An entropy bound for a polygonal well

A particle in the plane has H = −∇² + N² (ħ²/2m = 1), where N = max[2y − 2x, −3x − 3y, x − 2y, 4x − y, 3x]. Enclose its lowest energy E₀.

Bounds are rounded outwards (lower ones down, upper ones up). Percentage gaps come from the rounded numbers as printed.

Cut the polygon N ≤ 1 into triangles from the origin. The polygon's sides are
  2y − 2x = 1 from (1/3, 5/6) to (−5/12, 1/12): area 3/16, |∇N|² = 8
  −3x − 3y = 1 from (−5/12, 1/12) to (1/9, −4/9): area 19/216, |∇N|² = 18
  x − 2y = 1 from (1/9, −4/9) to (1/7, −3/7): area 1/126, |∇N|² = 5
  4x − y = 1 from (1/7, −3/7) to (1/3, 1/3): area 2/21, |∇N|² = 17
  3x = 1 from (1/3, 1/3) to (1/3, 5/6): area 1/12, |∇N|² = 9
So its area is A = 3/16 + 19/216 + 1/126 + 2/21 + 1/12 = 1397/3024, and |∇N|² has the mean μ = (3/2 + 19/12 + 5/126 + 34/21 + 3/4)/(1397/3024) = 16608/1397.

The logarithmic Sobolev inequality and Gibbs's principle give βE₀ ≥ 2 + ln(πβ/Z) for every β > 0, where Z = ∫exp(−βN²) = A/β. The best β makes the right side 2. The logarithmic Sobolev bound is E₀ ≥ 2√(π/A) = 2√(3024π/1397) = 24√29337·√π/1397 > 5.21.

The state exp(−aN²/2) has the energy μa + 1/a. The best width of the trial state gives E₀ ≤ 2√μ = 2√(16608/1397) = 8√1450086/1397 < 6.90.

So 5.21 ≤ E₀ ≤ 6.90, a gap of 24% of the upper bound. A grid gives about 5.68 (uncertified).